Second-order bounds on the occupation of 9a″ in pyrrolidine

Pyrrolidine, C₄H₉N, has the SMILES C1CCNC1, whose order numbers its heavy atoms. The conformer taken has these (x, y, z) in Å and their images under x → −x: C1 (0.78, −0.17, −0.94), C3 (−1.16, 0.13, 0.53), N4 (0, −0.37, 1.28), H on C1 (1.20, 0.57, −1.62), H on C1 (1.16, −1.15, −1.24), H on C3 (−2.07, −0.39, 0.85), H on C3 (−1.33, 1.21, 0.66), H on N4 (0, −0.04, 2.24). Ĥ is the Coulomb Hamiltonian of 8 electrons (32 more are frozen) in 8 orbitals: 7a″² 11a′² 8a″² 12a′² of Hartree–Fock (RHF) in cc-pVDZ, and the span of their 4 most occupied MP2 natural virtuals. Its rounded integrals define a finite-basis problem, not the continuum one. Energies are in Eh, with totals counted from E(RHF) = −211.161 Eh. The Fock levels are 7a″ −0.476 (25% on H), 11a′ −0.467, 8a″ −0.455 (49% on H), 12a′ −0.366 (72% on N4), 9a″ 0.577, 13a′ 0.579, 10a″ 0.676 and 14a′ 0.884. Percentages are uncertified weights of orbitals on atoms (all H together) and, below, of vectors in excitations i → a of the RHF determinant (only the largest are listed).

ψ is the lowest of 900 ¹A′ states (in Cs), and A is the occupation of 9a″, the number of electrons in that orbital. Operators are projected on these states. Enclose ⟨A⟩ in ψ with a width quadratic in the error of the trial states φ: configuration interaction truncated by excitation rank. A sharp floor under the second level may be used. Bounds are rounded outwards. Widths are taken from the printed bounds; other table entries, intermediate steps and diagnostics use unrounded values.

As exceptions, shares of the width and ratios quoted in the text come from the printed numbers. The bound s on the sine of φ's angle to ψ is rounded up.

The one-electron matrix of A has the rounded eigenvalues 0 (×7), 1. Filling the unrounded ones from either end with 4 pairs gives A₋ = 0 ≤ A ≤ A₊ = 2. The second ¹A′ level (94% 12a′ → 13a′), rounded down, is β = 0.638. A verified Cholesky factorization of Ĥ − β plus a rank-one term proves that only ψ lies below it (this step needs the whole matrix, and is not timed below). Let E and a be the means in φ, r = (Ĥ − E)φ, σ = ‖r‖ and f = (A − a)φ. By Temple and Eckart, the sine of φ's angle to ψ is at most s = σ/√(σ² + (β − E)²).

For x ⊥ φ, subtracting [Ĥ, |x⟩⟨φ| − |φ⟩⟨x|] from A leaves ⟨A⟩ unchanged since ψ is an eigenstate (the hypervirial theorem). In φ, the mean becomes a′ = a − 2⟨r, x⟩ and the spread ρ = ‖f − Kx‖, where K is Ĥ − E projected off φ. Splitting ψ along and across φ then puts ⟨A⟩ between a′ ∓ 2sρ + s²(A∓ − a′ ∓ 2σ‖x‖), and solving Kx ≈ f removes the term linear in s.

CISDT has E = −0.0226 and σ = 0.02418, so s = 0.02418/√(0.02418² + 0.6606²) ≈ 0.0366. It has a = 0.00898, ‖f‖ = 0.1304 and ⟨r, f⟩ = 0. On f, K has mean 1.4918 and root mean square 1.5030, so the best multiple is x = (1.4918/1.5030²) f = 0.660 f, with ρ = 0.1304×√(1 − (1.4918/1.5030)²) ≈ 0.0159. With x minimizing ρ among m vectors f, Kf, …:
m | ms | ρ | ‖x‖ | a′ | 2sρ | lower | upper
0 | – | 0.130 | 0 | 0.00898 | 0.00954 | A₋ | 0.022
1 | 5 | 0.0159 | 0.0861 | 0.00898 | 0.00116 | 0.0077 | 0.0129
2 | 10 | 0.00579 | 0.0881 | 0.00911 | 0.000424 | 0.0086 | 0.0123
4 | 18 | 0.00162 | 0.0888 | 0.00909 | 0.000119 | 0.0089 | 0.0119
8 | 25 | 5.28×10⁻⁵ | 0.0890 | 0.00909 | 3.87×10⁻⁶ | 0.0090 | 0.0118
16 | 35 | 2.84×10⁻⁷ | 0.0890 | 0.00909 | 2.08×10⁻⁸ | 0.0090 | 0.0118

At m = 4 the bounds are 0.00909 − 0.000119 − 0.00134×(0.009 + 0.0043) and 0.00909 + 0.000119 + 0.00134×(1.991 + 0.0043). The two terms in ρ are then 7.9% of the width. The last x is 90% 11a′² → 9a″², and its largest contributions to a′ − a are 6.0×10⁻⁵ (11a′² 12a′² → 9a″² 14a′²), 1.8×10⁻⁵ (7a″² 11a′² → 9a″² 13a′²) and 1.2×10⁻⁵ (7a″² 11a′² → 9a″² 10a″²).

Diagonalization gives 0.009149, from which these errors are counted. Each row uses the first m within 15% of its best width, and the last column divides its width by 0.00915, the distance from RHF's 0 to the uncertified true 0.00915 (A₋ or A₊ marks a bound no better than that):
φ | dimension | σ | s | error of a | of the last a′ | width at m = 0 | m used | lower | upper | relative width
RHF | 1 | 0.194 | 0.291 | −0.0091 | −0.0091 | 0.17 | 0 | A₋ | 0.17 | 19
CISD | 81 | 0.0280 | 0.0424 | −0.00029 | −9.9×10⁻⁵ | 0.024 | 4 | 0.0088 | 0.0128 | 0.44
CISDT | 289 | 0.0242 | 0.0366 | −0.00017 | −5.4×10⁻⁵ | 0.022 | 4 | 0.0089 | 0.0119 | 0.33
CISDTQ | 611 | 0.00193 | 0.00292 | −1.3×10⁻⁶ | −2.4×10⁻⁷ | 0.0017 | 8 | 0.009148 | 0.009166 | 0.0020

For RHF the commutator gains less than 15%. From CISD to CISDTQ, s falls 15-fold, the plain width 14-fold and the corrected one 220-fold. The largest changes of occupation from RHF are 11a′ −0.013, 12a′ −0.007, 9a″ +0.009, 13a′ +0.007 and 14a′ +0.007 (uncertified).